Certifying the spin gap of a C₁₂H₁₂ non-Kekulé diradical with one square in the Hubbard model

The molecule is C₁₂H₁₂, with the SMILES [CH2]C=CC=CC=CC1=CC([CH2])=C1. Its 12 carbons, numbered in that order, have one π orbital each, and the 12 bonds are 1–2–…–11, 8–12 and 10–12. The Hamiltonian is H = −t Σ hᵢⱼ + U Σ nᵢ↑nᵢ↓, where hᵢⱼ = Σσ (c†ᵢσ cⱼσ + h.c.) hops along a bond. Here t = 1 and U = 3, so energies are in units of t.

For 12 π electrons in this finite lattice model, E(S) is the lowest energy with total spin S. Which spin lies lowest, and by how much?

Bounds are rounded outwards (lower ones down, upper ones up). Gaps and ratios come from the rounded numbers.

The Hückel levels are ±2.277, ±1.841, ±1.460, ±1, ±0.542 and 0 (twice), so 12 free electrons leave an open shell, with two in the two orbitals at 0. That level is spanned by |1⟩ − |3⟩ + |5⟩ − |7⟩ + |9⟩ − |11⟩ and |9⟩ − |12⟩. Atoms 1, 3, 5, 7, 9, 11 and 12 form one sublattice, against five in the other, so Lieb's theorem gives S = 1, but not the size of the gap. The table has the first four of the seven possible spins.

S | multiplets | free electrons | E(S) ≤ (Lanczos vector)
0 | 226,512 | −14.24 | −7.716
1 | 382,239 | −14.24 | −7.851
2 | 196,625 | −13.16 | −7.213
3 | 44,044 | −11.16 | −6.057

The trial states suggest Δ = E(0) − E(1) ≈ 0.135, but a positive lower bound on Δ needs a lower bound on E(0) above −7.851. We minimize ⟨H⟩ over moments for which ⟨A†B⟩ is a positive semidefinite matrix, and verify the dual solution in interval arithmetic. The sector enters as ⟨A†Z⟩ = 0 for Z = Σnᵢ − 12 and the total Sᶻ − S and S⁺, which annihilate a multiplet's top state. Moments are averaged over particle–hole conjugation and the symmetry (9↔12). Rung 0 draws A and B from 1, cᵢσ, nᵢ, nᵢ↑nᵢ↓, cᵢ↑cᵢ↓ and the spins Sᵢ, and each later rung adds a family, all together with adjoints, spin-rotated images and i ↔ j.

rung | added | moments | seconds | E(0) ≥ | E(1) ≥ | Δ ≥ | Δ ≤
0 | – | 265 and 469 | 0.2 | −14.241 | −14.241 | −6.390 | 6.525
1 | nᵢ↓cᵢ↑ on the 12 atoms | 346 and 636 | 0.5 | −8.905 | −8.651 | −1.054 | 0.935
2 | Sᶻᵢcⱼ↑ + S⁻ᵢcⱼ↓ on the 12 bonds | 615 and 1205 | 1.8 | −8.290 | −8.195 | −0.439 | 0.479
3 | Sᶻᵢcₖ↑ + S⁻ᵢcₖ↓ on the 12 pairs i, k two bonds apart | 1030 and 2080 | 6.7 | −8.119 | −8.081 | −0.268 | 0.365
4 | c†ᵢσ cⱼσ′ and cᵢσ cⱼσ′ on the 12 bonds | 1343 and 2809 | 15 | −8.107 | −8.068 | −0.256 | 0.352
5 | c†ⱼ↓cᵢ↑cᵢ↓ on the 12 bonds | 1877 and 3920 | 30 | −8.084 | −8.044 | −0.233 | 0.328

No rung proves Δ > 0: the last leaves 0.368 between the bounds on E(0), which is 2.7 times the expected gap. The differences of each rung's two lower bounds, −0.254, −0.095, −0.038, −0.039 and −0.040 from rung 1 on, are only estimates, and rungs 1, 2, 3, 4 and 5 have the sign opposite to the trial states'.

Fixing Sᶻ = 0 alone could never prove this order, since the triplet has such a component too. At rung 3 the bound with no condition on the spin is −8.132, against −8.119 for S = 0.

Some uncertified moments at rung 5, beside the symmetry-averaged trial states', are:

moment | S = 0, optimum | S = 0, trial | S = 1, optimum | S = 1, trial
⟨Sᶻ₁⟩ | 0.000 | 0.000 | 0.132 | 0.135
⟨Sᶻ₂⟩ | 0.000 | 0.000 | −0.039 | −0.061
⟨Sᶻ₃⟩ | 0.000 | 0.000 | 0.114 | 0.147
⟨Sᶻ₄⟩ | 0.000 | 0.000 | −0.040 | −0.084
⟨Sᶻ₅⟩ | 0.000 | 0.000 | 0.106 | 0.160
⟨Sᶻ₆⟩ | 0.000 | 0.000 | −0.042 | −0.101
⟨Sᶻ₇⟩ | 0.000 | 0.000 | 0.118 | 0.177
⟨Sᶻ₈⟩ | 0.000 | 0.000 | −0.076 | −0.122
⟨h₁₂⟩ | 1.329 | 1.283 | 1.329 | 1.398
⟨h₂₃⟩ | 0.958 | 1.008 | 0.950 | 0.880
⟨h₃₄⟩ | 1.169 | 0.978 | 1.176 | 1.211
⟨h₄₅⟩ | 1.069 | 1.240 | 1.053 | 1.008
⟨h₅₆⟩ | 1.094 | 0.810 | 1.109 | 1.112
⟨h₆₇⟩ | 1.139 | 1.373 | 1.113 | 1.111
⟨h₇₈⟩ | 1.006 | 0.705 | 1.016 | 0.971
⟨h₈₉⟩ | 0.879 | 0.974 | 0.867 | 0.885
electrons per orbital at −1.000 | 1.828 | 1.786 | 1.815 | 1.798
electrons per orbital at −0.542 | 1.690 | 1.631 | 1.653 | 1.676
electrons per orbital at 0.000 | 1.000 | 1.000 | 1.000 | 1.000
electrons per orbital at 0.542 | 0.310 | 0.369 | 0.346 | 0.324

For other values of U the first rungs give these lower bounds on Δ.

U | E(1) ≤ | E(0) ≤ | difference | rung 1 | rung 2 | rung 3
1 | −11.653 | −11.580 | 0.073 | −0.363 | −0.146 | −0.095
2 | −9.525 | −9.406 | 0.119 | −0.751 | −0.308 | −0.198
4 | −6.573 | −6.446 | 0.127 | −1.234 | −0.514 | −0.297
8 | −3.814 | −3.743 | 0.071 | −1.253 | −0.490 | −0.225
16 | −2.007 | −1.974 | 0.033 | −0.841 | −0.302 | −0.107